Stability against breakup of t d K⁻ π⁻

Four point charges move in continuous three-dimensional space, with H = Σ pᵢ²/2mᵢ + Σᵢ<ⱼ qᵢqⱼ/rᵢⱼ and ħ = 1. Particles 1 to 4 are t, d, K⁻, π⁻, with charges +1, +1, −1, −1 and masses 26.58, 17.75, 4.672, 1.321 in muon masses, so that energies are in muonic hartree. Only Coulomb forces act, and nothing decays. E is the bottom of the spectrum, at zero total momentum. Labels such as 13 name groups of particles. Is there a bound state, and by how much?

All bounds are rounded outwards (lower ones down, upper ones up), with T and the required −V rounded up. Percentages come from the printed numbers and, except the first trial function's, are rounded down.

By the HVZ theorem the continuum starts at the lowest breakup into two fragments. A trial energy proves binding only against lower bounds on those. A fragment with no attraction counts as 0, and a pair with attraction −g/r and ν = 1/mᵢ + 1/mⱼ has −g²/(2ν). Triples are bounded below by a verified local energy (Barta) or by their pairs. Upper bounds come from Gaussians or from their own breakups. Rounded outwards:
13 (t K⁻): g = 1, ν = 1/26.58 + 1/4.672, energy [−1.98679, −1.98678]
14 (t π⁻): g = 1, ν = 1/26.58 + 1/1.321, energy [−0.62923, −0.62922]
23 (d K⁻): g = 1, ν = 1/17.75 + 1/4.672, energy [−1.84926, −1.84925]
24 (d π⁻): g = 1, ν = 1/17.75 + 1/1.321, energy [−0.61475, −0.61474]
123 (t d K⁻): [−2.08680, −2.07829], at least 4.6% below its pair 13
124 (t d π⁻): [−0.69787, −0.69627], at least 10% below its pair 14
134 (t K⁻ π⁻): [−1.98970, −1.98678], not shown to be below its pair 13
234 (d K⁻ π⁻): [−1.85200, −1.84925], not shown to be below its pair 23

The breakups are:
fragments | their charges | energy
13 + 24 | 0, 0 | [−2.60154, −2.60152]
14 + 23 | 0, 0 | [−2.47849, −2.47847]
123 + 4 | +1, −1 | [−2.08680, −2.07829]
134 + 2 | −1, +1 | [−1.98970, −1.98678]
234 + 1 | −1, +1 | [−1.85200, −1.84925]
124 + 3 | +1, −1 | [−0.69787, −0.69627]
12 + 34 | +2, −2 | 0
The lowest is 13 + 24.

A first trial function is exp(−Σ aᵢⱼrᵢⱼ²), with a₁₃ = 4.5, a₁₄ = 0.0040, a₂₃ = 0.026, a₂₄ = 0.42 and the rest zero. Its kinetic energy is (3/2)Σaν ≈ (3/2)(4.5 × 0.2517 + 0.0040 × 0.7946 + 0.026 × 0.2704 + 0.42 × 0.8133) ≈ 2.227. Each ⟨1/r⟩ is √(8/(πΩ)), where Ω is the pair's resistance in a network of conductances aᵢⱼ: Ω₁₂ = 33.54, Ω₁₃ = 0.2221, Ω₁₄ = 35.27, Ω₂₃ = 33.38, Ω₂₄ = 2.361, Ω₃₄ = 35.11. The potential energy is 0.2755 − 3.386 − 0.2687 − 0.2762 − 1.039 + 0.2693 ≈ −4.425. The total, about −2.198, is 16% short of −2.60154.

Sums of such Gaussians, with every aᵢⱼ locally optimized as a random search adds terms, under a growing cap on their widths, give in ball arithmetic the upper bounds U. Margins are relative, and rounded down.
Gaussians | U | margin below −2.60154 | seconds
1 | −2.205 | −15.3% | 0.1
3 | −2.518 | −3.22% | 0.5
8 | −2.593 | −0.329% | 1.6
20 | −2.68860 | 3.34% | 3.1
60 | −2.71314 | 4.28% | 6.6
200 | −2.71520 | 4.36% | 21

U first passes −2.60154 with 20 Gaussians. The system is bound, by at least 0.113. A separate splitting of H into triples gives E ≥ −3.1192, so the binding energy is at most 0.518.

In the last trial state (⟨1/r⟩ is rounded so as to raise the energy, and ⟨r⟩ is uncertified):
pairs | qᵢqⱼ | ⟨1/r⟩ | ⟨r⟩ | ⟨r⟩ of the pair alone
12 | +1 | 1.4481 | 0.840 | –
13 | −1 | 3.1651 | 0.513 | 0.377
14 | −1 | 1.0946 | 1.32 | 1.19
23 | −1 | 2.4181 | 0.687 | 0.406
24 | −1 | 1.1632 | 1.26 | 1.22
34 | +1 | 0.96274 | 1.40 | –
Its potential energy is thus V ≤ −5.4301, and its kinetic energy is found to be T ≤ 6.1419/m₁ + 4.0431/m₂ + 7.7050/m₃ + 0.80211/m₄. For other masses the same state, best dilated, gives E ≤ −V²/(4T). That proves binding if it's below each breakup whose fragments don't have opposite charges, since a 1/r tail binds any that do. For example:
change | T | E ≤ | those breakups ≥ | verdict
m₁ × 0.8 | 2.7731 | −2.6582 | −2.5300 (13 + 24) | bound
m₁ × 1.25 | 2.6691 | −2.7617 | −2.6628 (13 + 24) | bound
m₂ × 0.8 | 2.7722 | −2.6590 | −2.5911 (13 + 24) | bound
m₂ × 1.25 | 2.6697 | −2.7611 | −2.6102 (13 + 24) | bound
m₃ × 0.8 | 3.1276 | −2.3569 | −2.2532 (13 + 24) | bound
m₃ × 1.25 | 2.3855 | −3.0901 | −3.0088 (13 + 24) | bound
m₄ × 0.8 | 2.8671 | −2.5710 | −2.4855 (13 + 24) | bound
m₄ × 1.25 | 2.5938 | −2.8419 | −2.7422 (13 + 24) | bound
At the original masses it's enough that −V ≥ 5.3157 > √(4 × 2.7153 × 2.60154). The repulsions add up to at most 2.411 and can only raise thresholds, so they could all be 4.7% stronger.

Suppose that only one level of the trial state's symmetry lay below ρ = −2.60154, which isn't proved. With the state's variance of 0.323 and ρ − U ≥ 0.113, Temple's inequality would give E ≥ −2.715209 − 0.323/0.113 ≥ −5.58, no better than −3.1192. A further calculation, which weights the residual by the inverse kinetic energy (Lehmann and Goerisch), would give −2.72095. Without the hypothesis, this shows only that some level lies between that value and ρ.